Temple and Schur bounds for Mn₂Ni₂ as an open chain of 4

Sites 1, 3 are Mn²⁺ (s = 5/2); sites 2, 4 are Ni²⁺ (s = 1). H = Σ J Sᵢ·Sⱼ over 3 bonds (model values, cm⁻¹):
J = 10 on 1–2
J = 8 on 2–3
J = 6 on 3–4
Bound E(S), the lowest energy of total spin S, and find the ground state's spin.

Bounds are rounded outwards (lower ones down, upper ones up), and the squared elements w and the terms of Schur's sum are rounded up. Errors and differences come from the printed numbers.

With S(…) summing spins, H is H₀ = 6 S₃·S₄ + 8 S(1,3,4)·S₂ plus V = 2 S₁·S₂ − 8 S₂·S₄. If S(3,4) and S(1,3,4) have spins a and b, H₀ has Kambe's levels ε = 3 a(a+1) − 4 b(b+1) + 4 S(S+1) − 40.25. Piece by piece,
  2 S₁·S₂ ≥ −2×1×(5/2 + 1) = −7
  −8 S₂·S₄ ≥ −8×1×1 = −8
So V ≥ −7 − 8 = −15.

By Weyl, a sector's nth level is at least its nth ε − 15; ρ is this bound for n = 2. Its first Kambe state has ⟨H⟩ = η ≥ E, where each bond of V adds J × projection factors × the dot product of the groups it joins. V's squared elements w to other states follow from 6j symbols, and only nonzero ones are listed. Temple gives E ≥ η − Σw/(ρ − η) if η < ρ. The Schur complement gives E ≥ L if L < ρ and Σ w/(ε − 15 − L) ≤ η − L.

S = 3, 9 multiplets: (a, b) = (3/2, 4) at ε = −61, (5/2, 4) at −46, (3/2, 3) at −29, (7/2, 4) at −25, …
  η = −61 + 2×(5/8)×(−5) − 8×(−3/20)×(−5) = −73.25, and ρ = −61.
  To (5/2, 4) at −46: w = 8²×7/24 < 18.667
  To (3/2, 3) at −29: w = (5×2 − 2×8)²×81/2240 < 1.3018
  To (5/2, 3) at −14: w = 8²×1/40 = 1.6
  Temple: E ≥ −73.25 − 21.5688/12.25 ≥ −75.011.
  Schur: L = −74.691 works, as 18.667/13.691 + 1.3018/30.691 + 1.6/45.691 ≤ 1.36346 + 0.04242 + 0.03502 = 1.4409 ≤ 1.441.

S = 2, 9 multiplets: (a, b) = (3/2, 3) at ε = −53, (5/2, 3) at −38, (3/2, 2) at −29, (7/2, 3) at −17, …
  η = −53 + 2×(17/24)×(−4) − 8×(−7/60)×(−4) = −62.4, and ρ = −53.
  To (5/2, 3) at −38: w = 8²×14/25 = 35.84
  To (3/2, 2) at −29: w = (5×2 − 2×8)²×64/1125 = 2.048
  To (5/2, 2) at −14: w = 8²×28/375 < 4.779
  Temple: E ≥ −62.4 − 42.667/9.4 ≥ −66.940.
  Schur: L = −65.495 works, as 35.84/12.495 + 2.048/21.495 + 4.779/36.495 ≤ 2.8684 + 0.0953 + 0.131 = 3.0947 ≤ 3.095.

S = 4, 8 multiplets: (a, b) = (5/2, 5) at ε = −54, (7/2, 5) at −33, (3/2, 4) at −29, (5/2, 4) at −14, …
  η = −54 + 2×(1/2)×(−6) − 8×(2/35)×(−6) = −2004/35, between −57.25715 and −57.25714, and ρ = −48.
  To (7/2, 5) at −33: w = 8²×6/49 < 7.8368
  To (3/2, 4) at −29: w = 8²×616/675 < 58.406
  To (5/2, 4) at −14: w = (35×2 + 4×8)²×11/11025 < 10.381
  To (7/2, 4) at 7: w = 8²×8/1323 < 0.387
  Temple: E ≥ −57.25715 − 77.0108/9.25714 ≥ −65.577.
  Schur: L = −61.502 works, as 7.8368/13.502 + 58.406/17.502 + 10.381/32.502 + 0.387/53.502 ≤ 0.58042 + 3.33711 + 0.3194 + 0.00724 = 4.24417 ≤ 4.24485.

Diagonalization certifies −74.00028 ≤ E(3) ≤ −74.00027. Errors from that upper end, relative to η − E ≈ −73.25 + 74.00027 = 0.75027, with Schur and Ritz keeping the lowest Kambe states exactly:
  Weyl: ≥ −76 (267%)
  Temple: ≥ −75.011 (135%)
  1 state: ≥ −74.691 (92%), ≤ −73.25 (100%)
  2 states: ≥ −74.0078 (1.0%), ≤ −73.988 (1.6%)
  3 states: ≥ −74.0078 (1.0%), ≤ −73.988 (1.6%)
  5 states: ≥ −74.00032 (<0.01%), ≤ −74.00011 (0.021%)
Second-order perturbation theory, −73.25 − 18.667/15 − 1.3018/32 − 1.6/47 ≈ −74.569, is too low by 76% of η − E.

For other spins Weyl gives E(1) ≥ −60 from (3/2, 2), E(5) ≥ −56 from (7/2, 6), E(0) ≥ −52 from (3/2, 1), and no less for the rest. So S = 3 is lowest, by between −65.495 + 74.00027 = 8.50527 and −62.4 + 74.00028 = 11.60028 cm⁻¹.